Boundary terms in a cluster bound for the attractive Hubbard model on a chain with triangles, pentagons and four sites per cell at n = 11/8

Spin-½ electrons move on an infinite one-dimensional lattice with sites A, B, C and D in each cell. Each cell's bonds, with the far end's cell offset in brackets, are of four types:
  α: A–B
  β: A–D, B–D
  γ: B–C(1), C–A(1)
  δ: C–C(1)
Coordination numbers are 3 for A and B, 4 for C, and 2 for D.

  H = −Σ_bonds t T_ij + Σ_sites U d_i,

with T_ij = Σ_σ (c†_iσ c_jσ + h.c.), n_i = n_i↑ + n_i↓ and d_i = n_i↑ n_i↓. Here t = 1 and U = −2. There are n = 11/8 electrons per site, or 11/2 per cell, and e is the ground-state energy per site.

Take the cluster A0 B0 C0 D0 C1, with sites numbered 1 to 5 in that order. Sites are named by position, so B1 is site B of cell 1. Which equalities between the means of equivalent operators raise its lower bound on e most, starting from equal weights?

Bounds are rounded outwards (lower ones down, upper ones up). Gaps and percentages come from the printed numbers.

Averaging a ground state over the lattice's symmetries keeps its energy and gives equivalent terms equal means. The equivalent sites are A ~ B. So if a cluster operator h has the same total coefficient, for each type of term, as one cell of H − μ Σ n_i, then 4e − 5.5μ = ⟨h⟩, which is at least the lowest level λ of h over all sectors of particle number and Sᶻ. Each bound has its own best μ, and a cluster's means refer to a mixture of the lowest states of h with the right density. The cluster has the bonds α 12, β 14 24, γ 25, δ 35. Equal weights give
  h = −(T_12 + T_14 + T_24 + T_35) − 2 T_25 − 2(d_1 + d_2 + d_4) − (d_3 + d_5) − μ[(n_1 + n_2 + n_4) + 0.5(n_3 + n_5)],
and e ≥ −2.5755 at μ ≈ −0.34. The largest sector has 100 states. Some of the means that should agree are (uncertified)
  d_1 0.629, d_2 0.400;
  d_3 0.858, d_5 0.299;
  T_14 0.834, T_24 0.400;
  n_1 1.429, n_2 1.205;
  n_3 1.845, n_5 1.030.

Upper bounds come from trial states. Uncorrelated sites, filled at random so as to minimize just the on-site terms, have energy −1.375. A BCS state (on-site pair amplitudes up to 0.29) gives e ≤ −2.1400. Matrix-product states of bond dimension 16, 40 and 100 give e ≤ −2.1333, −2.1515 and −2.1605. A gap is the distance from a lower bound to −2.1605, relative to the energy −1.375 + 2.1605 = 0.7855 gained over the uncorrelated sites.

If operators F and G are equivalent in the lattice, a multiple of F − G may be added to h, and the best one forces ⟨F⟩ = ⟨G⟩. We write P_ij = c†_i↑ c†_i↓ c_j↓ c_j↑ + h.c., X_ij = Σ_σ (c†_iσ c_jσ + h.c.) n_i,−σ and Y_ij = Σ_σ (c†_iσ c_jσ + h.c.)(n_i,−σ − n_j,−σ)². For the five types of operator whose means disagree most, among simple ones on up to three orbitals, imposing just the most violated relation gives
  n_2 T_13 − n_1 T_23, with mean 1.191: e ≥ −2.5512;
  n_4 T_13 − n_4 T_23, with mean 1.062: e ≥ −2.5575;
  n_3 − n_5, with mean 0.815: e ≥ −2.5273;
  T_13 − T_23, with mean 0.796: e ≥ −2.5513;
  n_3 T_14 − n_3 T_24, with mean 0.787: e ≥ −2.5623.
Each step below makes such trials and keeps the best, reoptimizing all coefficients. An arrow is a translation, and ~ another symmetry.
step | F | G | their sites | ⟨F⟩, ⟨G⟩ before | both after | lower bound | its rise as a share of the starting gap
1 | n_3 | n_5 | C0 → C1 | 1.845, 1.030 | 1.152 | −2.5273 | 12%
2 | n_4 d_1 | n_4 d_2 | D0 A0 ~ D0 B0 | 1.293, 0.481 | 0.896 | −2.4775 | 12%
3 | X_13 | X_23 | A0 C0 ~ B0 C0 | −0.035, −0.515 | −0.311 | −2.4654 | 2.9%
4 | n_4 T_23 | n_4 T_13 | D0 B0 C0 ~ D0 A0 C0 | −0.761, −1.438 | −0.971 | −2.4446 | 5.0%
5 | Y_14 | Y_24 | A0 D0 ~ B0 D0 | 0.342, 0.091 | 0.178 | −2.4363 | 2.0%
6 | n_5 d_3 | n_3 d_5 | C1 C0 ~ C0 C1 | 0.376, 0.301 | 0.325 | −2.4303 | 1.4%
7 | X_31 | X_32 | C0 A0 ~ C0 B0 | −0.288, −0.369 | −0.336 | −2.4292 | 0.3%
8 | n_2 n_4 | n_1 n_4 | B0 D0 ~ A0 D0 | 2.354, 2.266 | 2.301 | −2.4276 | 0.4%
9 | n_1 T_34 | n_2 T_34 | A0 C0 D0 ~ B0 C0 D0 | 0.640, 0.541 | 0.543 | −2.4266 | 0.2%
10 | P_14 | P_24 | A0 D0 ~ B0 D0 | 0.076, 0.050 | 0.048 | −2.4263 | 0.1%
11 | T_14 | T_24 | A0 D0 ~ B0 D0 | 0.305, 0.268 | 0.284 | −2.4260 | 0.1%
12 | X_35 | X_53 | C0 C1 ~ C1 C0 | 0.673, 0.649 | 0.661 | −2.4253 | 0.2%

Steps 2, 3, 4, 5, 6, 7, 8, 9, 10 and 12 bring in operators that h did not contain. Rounded to three decimals, the final certificate, at μ = −0.208, adds to h
  0.205(n_3 − n_5) + 0.715(n_4 d_1 − n_4 d_2) + 0.156(X_13 − X_23) + 0.089(n_4 T_23 − n_4 T_13) + 0.144(Y_14 − Y_24) + 0.593(n_5 d_3 − n_3 d_5) + 0.073(X_31 − X_32) + 0.184(n_2 n_4 − n_1 n_4) + 0.073(n_1 T_34 − n_2 T_34) + 0.153(P_14 − P_24) + 0.06(T_14 − T_24) + 0.223(X_35 − X_53).
With 0, 1, 2, … electrons the lowest levels are about 0.00, −2.67, −6.08, −7.06, −8.557, −8.50, −8.558, −8.557, −8.557, −7.09, −6.34. The proved minimum gives e ≥ [−8.5576 − 0.208 × 5.5]/4 = −2.4254. A separate certificate, not shown, has less rounded coefficients, and its own minimum over all particle numbers gives −2.4253.

Optimizing the weights of H's terms imposes 5 relations and gives −2.4341. Whole families, with S_i the spin at i, S_ij = ½ c†_i σ c_j + h.c. (σ being the Pauli matrices) and R_kij = c†_k↑ c†_k↓ (c_i↓ c_j↑ + c_j↓ c_i↑) + h.c., add to that:
family | more relations | lower bound | share of that gap closed
+ Y_ij | 2 | −2.4266 | 2.7%
+ S_k·S_ij | 5 | −2.4275 | 2.4%
+ d_k T_ij | 5 | −2.4280 | 2.2%
+ R_kij | 5 | −2.4282 | 2.2%
+ n_k S_i·S_j | 5 | −2.4284 | 2.1%
+ d_k S_i·S_j | 5 | −2.4286 | 2.0%
+ n_k T_ij | 5 | −2.4289 | 1.9%
+ P_ij | 2 | −2.4289 | 1.9%
+ S_i·S_j | 2 | −2.4297 | 1.6%
+ X_ij | 6 | −2.4308 | 1.2%
+ T_ij | 1 | −2.4316 | 0.9%
+ d_i d_j | 2 | −2.4332 | 0.3%
+ n_i d_j | 6 | −2.4333 | 0.3%
+ n_i n_j | 2 | −2.4336 | 0.2%
+ n_k n_i n_j | 1 | −2.4337 | 0.1%
+ the families on up to two orbitals together | 23 | −2.4233 | 3.9%
+ the families on up to three orbitals together | 54 | −2.4231 | 4.0%
The first eight families' largest mismatches at the optimized weights are Y_23 −0.251 against Y_13 −0.631; S_1·S_23 0.164 against S_2·S_13 0.050; d_4 T_23 −0.429 against d_4 T_13 −0.769; R_213 −0.133 against R_123 −0.305; n_4 S_2·S_3 −0.057 against n_4 S_1·S_3 −0.200; d_4 S_2·S_3 −0.028 against d_4 S_1·S_3 −0.100; n_4 T_23 −0.877 against n_4 T_13 −1.580; P_13 0.194 against P_23 0.095.
The last row took 0.5 s from a warm start, and the twelve chosen relations reach 99% of its gain over their starting point.

The gap 0.2626 of the best bound splits among the terms of H by the difference of their uncertified means:
term | coefficient per site | mean in the bound | in the best trial state | part of the gap
d_i on A and B | −1 | 0.4364 | 0.5165 | −0.0801
d_i on C | −0.5 | 0.3985 | 0.4287 | −0.0151
d_i on D | −0.5 | 0.8731 | 0.7595 | 0.0568
T_ij on α bonds | −0.25 | 0.9053 | 0.6995 | 0.0515
T_ij on β bonds | −0.5 | 0.2875 | 0.4349 | −0.0737
T_ij on γ bonds | −0.5 | 1.3844 | 0.9664 | 0.2090
T_ij on δ bonds | −0.25 | 1.1542 | 0.6979 | 0.1141
These approximate parts add up to 0.2625.

Result: −2.4231 ≤ e ≤ −2.1605, a gap of 33%. The lower bound comes from adding the families on up to three orbitals together, by a separate certificate that is not shown. The best mean-field energy found, −2.1400, is too high by 0.0205 to 0.2831.